Sharing the kinetic energy among the terms of the potential 0.25√r + r⁶ in four dimensions

In the continuum in four dimensions, H = −∇² + V(r) (ħ = 1, mass ½), with V(r) = 0.25√r + r⁶. Bound the lowest level E for ℓ = 0 and ℓ = 2 by splitting H into two one-term problems. Errors, in brackets, are relative to the kinetic energy.

Bounds are rounded outwards (lower ones down, upper ones up), and the scaled levels ε are rounded down. Errors come from the printed numbers.

Give each term a share x of T = −∇². The lowest level of a sum is at least the sum of the lowest levels, which by scaling are 0.25^(4/5) x^(1/5) ε for 0.25√r and x^(3/4) ε for r⁶. Each ε is the level for coefficients of unit size. It depends on λ, where the centrifugal term is (λ² − ¼)/r². Validated node counts bound ε from below. The best shares make ⟨T⟩ equal in the pieces' own ground states. Next, λ²/r² can have its own shares y, so that a piece's kinetic part is proportional to x(−d²/dr² − 1/(4r²)) + yλ²/r², and its own λ is λ√(y/x). The best y make the pieces agree on ⟨1/r²⟩ too. Moments are uncertified, as is a piece's slack, which is its energy in the true state minus its lowest level. Errors are measured from the middle of the true level's interval.

For ℓ = 0, λ = 1, and the true level has 6.53075 < E < 6.53076, ⟨T⟩ ≈ 4.74 and ⟨1/r²⟩ ≈ 2.08. With ε = 2.08626 and 6.29849, equal shares give 0.599 + 3.745, or E ≥ 4.34 (46%), and ⟨T⟩ ≈ 0.240 and 5.62. Shares 0.012 and 0.988 give 0.28416 + 6.24172, or E ≥ 6.5258 (0.10%), with ⟨T⟩ ≈ 4.74 and 4.74, and ⟨1/r²⟩ ≈ 2.62 and 2.07. With both kinds of share:
term | x | y | own λ | ε | level | ⟨1/r²⟩ | share of slack
0.25√r | 0.0073 | 0.0184 | 1.5876 | 2.33509 | 0.28795 | 2.08 | 99%
r⁶ | 0.9927 | 0.9816 | 0.99439 | 6.27533 | 6.24094 | 2.08 | 1%
This sums to E ≥ 6.5288 (0.041%), so y removes 61% of the error. The radial function exp(−½(r/b)²) has ⟨H⟩ ≈ 2/b² + 0.283251√b + 24b⁶. At b = 0.638 that is 4.913 + 0.226 + 1.619, so E ≤ 6.76 (4.8%). The radial function exp(−½(r/b)^2.7) has ⟨H⟩ ≈ 3.28431/b² + 0.254791√b + 4.72891b⁶. At b = 0.832 that is 4.7446 + 0.2324 + 1.5686, so E ≤ 6.546 (0.32%).

For ℓ = 2, λ = 3, and the true level has 16.315690 < E < 16.315691, ⟨T⟩ ≈ 12.1 and ⟨1/r²⟩ ≈ 0.927. With ε = 2.81186 and 16.0508, equal shares give 0.81 + 9.54, or E ≥ 10.3 (50%), and ⟨T⟩ ≈ 0.323 and 14.3. Shares 0.00542 and 0.99458 give 0.32670 + 15.98551, or E ≥ 16.3122 (0.029%), with ⟨T⟩ ≈ 12.1 and 12.1, and ⟨1/r²⟩ ≈ 1.06 and 0.926. With both kinds of share:
term | x | y | own λ | ε | level | ⟨1/r²⟩
0.25√r | 0.0024 | 0.00684 | 5.0646 | 3.34516 | 0.330226 | 0.927
r⁶ | 0.9976 | 0.99316 | 2.9933 | 16.0137 | 15.984867 | 0.927
This sums to E ≥ 16.31509 (0.0050%), so y removes 83% of the error. The radial function r² exp(−½(r/b)^2.8) has ⟨H⟩ ≈ 8.01712/b² + 0.29365√b + 13.6348b⁶. At b = 0.815 that is 12.0699 + 0.2651 + 3.9957, so E ≤ 16.331 (0.13%).